Flux 0 or π in the spinless t–V model on a chain with four-rings and four sites per cell

Spinless fermions move on an infinite one-dimensional lattice with sites A, B, C and D in each cell. Each cell's bonds, with the far end's cell offset in brackets, are of four types:
  α: A–B
  β: B–D
  γ: C–D
  δ: A–B(1), B–A(1)
Coordination numbers are 3 for A, 4 for B, 1 for C, and 2 for D.

  H = Σ_bonds [−t T_ij + V n_i n_j],

with T_ij = c†_i c_j + h.c. and n_i = c†_i c_i. Here t = 1 and V = 1. In a second model t has the opposite sign on C–D and B–A(1), in every cell. Which has the lower ground-state energy per site e, at n = 1/8, 1/4, 1/2, 5/8 and 3/4 fermions per site?

Bounds are rounded outwards (lower ones down, upper ones up), and a tiny safety margin can shift even round values. Gaps come from the printed numbers.

Only the product of signs around a ring matters. The mean diagonal element of the k-th power of the matrix −t_ij sums closed walks of k steps. For k = 2 to 6 it is 2.5, 0, 14.5, 0 and 112 in the first model, and 2.5, 0, 10.5, 0 and 52 in the second, so rings of four sites tell them apart.

Lower bounds come from Anderson's argument. In a symmetry-averaged state equivalent terms have equal means, so one cell of H − μ Σ n_i has the same mean as any cluster operator h with the same total coefficient for each type of term. That mean is at least the lowest level of h over all particle numbers. In the second model the symmetries may change signs of c, so within a type a hopping on a reversed bond counts with a minus sign. The coefficients are optimized on the sites A0 A1 B1 C1 D1 A2, and then on A0 B0 A1 B1 C1 D1 A2 B2 C2 D2 A3 B3 B4, in 2 s a point. Sites are named by position, so B1 is site B of cell 1. Upper bounds are from matrix-product states of bond dimension up to 56. The gap between the two is given relative to the energy that the upper bound gains over uncorrelated sites, filled at random.

For the first model at n = 1/2, with sites numbered from 1 as listed, the coefficients on six sites, at μ = 1.32, round to
  h = −T_23 − T_35 − T_45 − 2(T_13 + T_36)/2 + n_2 n_3 + n_3 n_5 + n_4 n_5 + 2(n_1 n_3 + n_3 n_6)/2 − 0.88(n_1 + n_6)/2 − 0.44 n_2 − 1.32 n_3 − 1.32 n_4 − 1.32 n_5.
With 0, 1, 2, … fermions the lowest levels are about 0.00, −3.18, −4.906, −4.84, −4.906, −4.19, −0.28. The proved minimum gives e ≥ [−4.9061 + 1.32 × 2]/4 ≥ −0.5666. A separate certificate, not shown, has less rounded coefficients, and its own minimum over all particle numbers gives −0.5665.

The table's other lower bounds, including all those on 13 sites, come from separate certificates that are not shown. Unless stated otherwise, what follows uses the better lower bound in each row.
n | model | lower bound, 6 sites | lower bound, 13 sites | upper bound | uncorrelated sites | gap
1/8 | first | −0.3976 | −0.3255 | −0.3090 | 0.0195 | 5.0%
1/8 | second | −0.3976 | −0.2971 | −0.2793 | 0.0195 | 6.0%
1/4 | first | −0.5618 | −0.4860 | −0.4758 | 0.0781 | 1.8%
1/4 | second | −0.5618 | −0.4830 | −0.4708 | 0.0781 | 2.2%
1/2 | first | −0.5665 | −0.5153 | −0.4902 | 0.3125 | 3.1%
1/2 | second | −0.5665 | −0.5563 | −0.5436 | 0.3125 | 1.5%
5/8 | first | −0.3525 | −0.2949 | −0.2744 | 0.4883 | 2.7%
5/8 | second | −0.3525 | −0.3146 | −0.2962 | 0.4883 | 2.3%
3/4 | first | −0.0865 | −0.0281 | −0.0215 | 0.7031 | 0.91%
3/4 | second | −0.0865 | −0.0466 | −0.0399 | 0.7031 | 0.90%

The second energy minus the first lies, at
  n = 1/8: between −0.2971 + 0.3090 = 0.0119 and −0.2793 + 0.3255 = 0.0462, so the first model is lower.
  n = 1/4: between −0.4830 + 0.4758 = −0.0072 and −0.4708 + 0.4860 = 0.0152, so these bounds do not decide. The trial energies differ by 0.005.
  n = 1/2: between −0.5563 + 0.4902 = −0.0661 and −0.5436 + 0.5153 = −0.0283, so the second model is lower.
  n = 5/8: between −0.3146 + 0.2744 = −0.0402 and −0.2962 + 0.2949 = −0.0013, so the second model is lower.
  n = 3/4: between −0.0466 + 0.0215 = −0.0251 and −0.0399 + 0.0281 = −0.0118, so the second model is lower.
The 6-site bound has no ring in it, so it cannot tell the models apart. By continuity the two energies cross between n = 1/8 and 1/2.